Stability against breakup of charges (−2, −3, +3, +2) of masses (3, 3, 1.5, 1) in a plane

Four point charges move in a continuous plane, with H = Σ pᵢ²/2mᵢ + Σᵢ<ⱼ qᵢqⱼ/rᵢⱼ and ħ = 1. Particles 1 to 4 have charges −2, −3, +3, +2 and masses 3, 3, 1.5, 1. E is the bottom of the spectrum, at zero total momentum. Labels such as 13 name groups of particles. Is there a bound state, and by how much?

All bounds are rounded outwards (lower ones down, upper ones up), with T and the required −V rounded up. Percentages come from the printed numbers and, except the first trial function's, are rounded down.

By the HVZ theorem the continuum starts at the lowest breakup into two fragments. A trial energy proves binding only against lower bounds on those. A fragment with no attraction counts as 0, and a pair with attraction −g/r and ν = 1/mᵢ + 1/mⱼ has −2g²/ν. Triples are bounded below by a verified local energy (Barta) or by their pairs. Upper bounds come from Gaussians or from their own breakups. Rounded outwards:
13: g = 6, ν = 1, energy −72
14: g = 4, ν = 4/3, energy −24
23: g = 9, ν = 1, energy −162
24: g = 6, ν = 4/3, energy −54
123: [−164.260, −163.140], at least 0.70% below its pair 23
124: [−54.092, −54.000], not shown to be below its pair 24
134: [−72.108, −72.000], not shown to be below its pair 13
234: [−162.352, −162.000], not shown to be below its pair 23

The breakups are:
fragments | their charges | energy
14 + 23 | 0, 0 | −186
123 + 4 | −2, +2 | [−164.260, −163.140]
234 + 1 | +2, −2 | [−162.352, −162.000]
13 + 24 | +1, −1 | −126
134 + 2 | +3, −3 | [−72.108, −72.000]
124 + 3 | −3, +3 | [−54.092, −54.000]
12 + 34 | −5, +5 | 0
The lowest is 14 + 23.

A first trial function is exp(−Σ aᵢⱼrᵢⱼ²), with a₁₃ = 0.38, a₁₄ = 14, a₂₃ = 130, a₂₄ = 0.21 and the rest zero. Its kinetic energy is Σaν ≈ (0.38 × 1 + 14 × 4/3 + 130 × 1 + 0.21 × 4/3) ≈ 149.3. Each ⟨1/r⟩ is √(2π/Ω), where Ω is the pair's resistance in a network of conductances aᵢⱼ: Ω₁₂ = 1.707, Ω₁₃ = 1.705, Ω₁₄ = 0.07075, Ω₂₃ = 0.007684, Ω₂₄ = 1.727, Ω₃₄ = 1.725. The potential energy is 6 × 1.919 − 6 × 1.920 − 4 × 9.424 − 9 × 28.60 − 6 × 1.907 + 6 × 1.909 ≈ −295.1. The total, about −145.8, is 22% short of −186.000.

Sums of such Gaussians, with every aᵢⱼ locally optimized as a random search adds terms, under a growing cap on their widths, give in ball arithmetic the upper bounds U. Margins are relative, and rounded down.
Gaussians | U | margin below −186.000 | seconds
1 | −146.0 | −21.6% | 0.08
3 | −178.6 | −3.98% | 0.3
8 | −185.1 | −0.484% | 0.7
20 | −188.426 | 1.30% | 1.7
60 | −190.150 | 2.23% | 3.7
200 | −190.334 | 2.33% | 13

U first passes −186.000 with 20 Gaussians. The system is bound, by at least 4.33. A separate splitting of H into triples gives E ≥ −208.77, so the binding energy is at most 22.8.

In the last trial state (⟨1/r⟩ is rounded so as to raise the energy, and ⟨r⟩ is uncertified):
pairs | qᵢqⱼ | ⟨1/r⟩ | ⟨r⟩ | ⟨r⟩ of the pair alone
12 | +6 | 8.7967 | 0.189 | –
13 | −6 | 11.907 | 0.182 | 0.0833
14 | −4 | 11.861 | 0.163 | 0.167
23 | −9 | 33.752 | 0.0612 | 0.0556
24 | −6 | 9.5108 | 0.214 | 0.111
34 | +6 | 7.7135 | 0.222 | –
Its potential energy is thus V ≤ −380.65, and its kinetic energy is found to be T ≤ 34.397/m₁ + 155.50/m₂ + 156.59/m₃ + 22.646/m₄. For other masses the same state, best dilated, gives E ≤ −V²/(4T). That proves binding if it's below each breakup whose fragments don't have opposite charges, since a 1/r tail binds any that do. For example:
change | T | E ≤ | those breakups ≥ | verdict
m₁ × 0.8 | 193.21 | −187.48 | −184.59 (14 + 23) | bound
m₁ × 1.25 | 188.05 | −192.62 | −187.27 (14 + 23) | bound
m₂ × 0.8 | 203.30 | −178.17 | −173.54 (14 + 23) | bound
m₂ × 1.25 | 179.98 | −201.26 | −197.58 (14 + 23) | bound
m₃ × 0.8 | 216.44 | −167.36 | −162.86 (14 + 23) | bound
m₃ × 1.25 | 169.46 | −213.75 | −210.93 (14 + 23) | bound
m₄ × 0.8 | 196.00 | −184.81 | −182.22 (14 + 23) | bound
m₄ × 1.25 | 185.81 | −194.94 | −190.24 (14 + 23) | bound
At the original masses it's enough that −V ≥ 376.32 > √(4 × 190.34 × 186.000). The repulsions add up to at most 99.07 and can only raise thresholds, so they could all be 4.3% stronger.